Adsorption–desorption dynamics of a gas of hard rods

Each site of an infinite chain is empty (0) or holds a particle (1). There may be no pair of particles at distance 1. A configuration's weight has a factor 1/4 for each particle. A particle leaves at rate 1, and an empty site fills at the rate new weight/old weight. Bound the generator's gap Δ in equilibrium.

All bounds are rounded outwards (lower ones down, upper ones up). The percentage width comes from the printed bounds, as does the percentage after “at least”, which is rounded down.

Minus the generator is H = Σhᵢ, where hᵢ flips site i (the dot), and is a projector times the sum g of its two rates:
context | 0 → 1 | 1 → 0 | g
0·0 | 1/4 | 1 | 5/4
Elsewhere its value is forced.
The moves connect all fillings of 2 or more sites, so only constants are invariant.

Path coupling gives Δ ≥ κ if a one-site difference between two copies always heals faster, by κ, than it spreads. It spreads to a neighbour at the difference of that neighbour's two flip rates. The worst contexts, one for each net rate:
context | healing rate | spreading rates at offsets −1,1 | net
10·01 | 5/4 | 0, 0 | 5/4
00·01 | 5/4 | 1/4, 0 | 1
00·00 | 5/4 | 1/4, 1/4 | 3/4
So Δ ≥ 3/4.

On 2 free sites (in parentheses) between fixed ones, the nonzero blocks of H are
0(00,01,10)0: [[2,−1,−1], [−4,4,0], [−4,0,4]]/4, eigenvalues 0, 1, 3/2
0(00,10)1 (and 1 more with this spectrum): [[1,−1], [−4,4]]/4, eigenvalues 0, 5/4

On 3 free sites, the nonzero blocks of H are
0(000,001,010,100,101)0: [[3,−1,−1,−1,0], [−4,5,0,0,−1], [−4,0,4,0,0], [−4,0,0,5,−1], [0,−4,0,−4,8]]/4, characteristic polynomial x(4x − 5)(16x³ − 80x² + 123x − 58), eigenvalues 0, 0.926, 5/4, 1.55, 2.52
0(000,010,100)1 (and 1 more with this spectrum): [[2,−1,−1], [−4,4,0], [−4,0,4]]/4, eigenvalues 0, 1, 3/2
1(000,010)1: [[1,−1], [−4,4]]/4, eigenvalues 0, 5/4

A short certificate, checked exactly, is M = {h₁,h₂} + (1/4)h₁ + (1/4)h₂ ≥ 0, with h² = (5/4)h. The anticommutators have total weight 1 at distance 1, as in H², and farther terms commute and have products ≥ 0. So the translates of M add up to at most H² − (3/4)H, and Δ ≥ 3/4.

The transfer matrix on 0, 1 is [[4,1], [4,0]]/4. From 4x² − 4x − 1 = 0 its top eigenvalue is (1 + √2)/2, with left vector (1, 0.2071) and right (1, 0.8284). Unrounded, these give P(00) = 0.707, P(01) = 0.146, P(10) = 0.146, which add up to 1 before rounding.

Upper bounds. A test function Σₓe^(ikx)uₓ gives Δ ≤ f/S, its Dirichlet form over its variance, per site. Below, [w] is 1 where the string w occurs and 0 elsewhere. For u = [0] at k = π, f sums probability × rate × |change|² over one direction of each move that contributes: (1→0) 0.1464 × 1 × 1. S is the Fourier sum of the covariances at all distances, and both come from unrounded values. The best few distinct bounds from each length of string, with k the best multiple of π/2 or π/3 for each u:
u | mean | covariance at distance 0, 1, … | k | S | f | Δ ≤
[0] | 0.854 | 0.125, −0.0214, 0.00368 | π | 0.1768 | 0.1464 | 0.829
[00] | 0.707 | 0.207, 0.0858, −0.0147 | 2π/3 | 0.141 | 0.146 | 1.04
[01] | 0.146 | 0.125, −0.0214, 0.00368 | π | 0.1768 | 0.1464 | 0.829
[000] | 0.586 | 0.243, 0.142, 0.0589 | π | 0.1005 | 0.1048 | 1.05
[010] | 0.146 | 0.125, −0.0214, 0.00368 | π | 0.1768 | 0.1464 | 0.829
[0010] | 0.121 | 0.107, −0.0147, −0.0147, 0.00253 | π | 0.1005 | 0.1048 | 1.05
Optimizing u on 2, 3, 4, 7, 9 sites (1, 2, 3, 13, 34 parameters, 0.05 s) gives Δ ≤ 0.8285, 0.824610, 0.824610, 0.824610, 0.824610 at k = π.

Lower bounds. Let εₘ be the least nonzero level of m consecutive terms with the worst fixed boundary. Terms more than 1 apart commute, so their products are ≥ 0, and ‖h‖ ≤ 5/4. Squaring the block and adding its translates, as Knabe did, then gives Δ ≥ (mεₘ − 5/4)/(m − 1). Gosset and Mozgunov's weights j(m + 1 − j) on the terms give (25/18)(ε₃ − 3/8) at m = 3. More flexibly, a semidefinite program makes Σᵢⱼhᵢhⱼ/(m − |i − j|) − γΣhᵢ/m + Y⊗1 − 1⊗Y ≥ 0 on the block, where Y acts on the excited states of m − 1 terms, within each class of strings that they connect. Over all translates Y cancels and only distant products are missing, so H² ≥ γH and Δ ≥ γ.
m | largest matrix | εₘ ≥ | that boundary | Knabe | Gosset–Mozgunov | unknowns in Y | γ | seconds
2 | 3 | 1 | 0…0 | 3/4 | 3/4 | 1 | 0.750 | 0.01
3 | 5 | 0.9257 | 0…0 | 0.763 | 0.764 | 5 | 0.8216 | 0.02
4 | 8 | 0.8915 | 0…0 | 0.772 | 0.763 | 17 | 0.824609 | 0.02
5 | 13 | 0.8723 | 0…0 | 0.777 | 0.758 | – | not run | <0.01
6 | 21 | 0.8604 | 0…0 | 0.782 | 0.753 | – | not run | <0.01
7 | 34 | 0.8525 | 0…0 | 0.786 | 0.748 | – | not run | <0.01
8 | 55 | 0.8469 | 0…0 | 0.789 | 0.743 | – | not run | <0.01
9 | 89 | 0.8429 | 0…0 | 0.792 | 0.739 | – | not run | 0.01

What mattered at m = 4. Each version of that inequality is limited by a worst block state (uncertified), whose products at distance 0, 1, … add up to about the best γ, in units of its energy. With Y = 0 it has 15, 35, 35, 15% of its energy on successive terms, whereas Y forces equal shares.
version | products by distance | γ
Y = 0 | 1.250, −0.482, 0.008, ≈0 | 0.775
no products beyond distance 1 | 1.250, −0.465 | 0.785
full | 1.250, −0.434, 0.008, ≈0 | 0.824609

So 0.824609 ≤ Δ ≤ 0.824610, a width of under 0.001% of the upper bound. The level ε₉ exceeds Δ by at least 2.2%.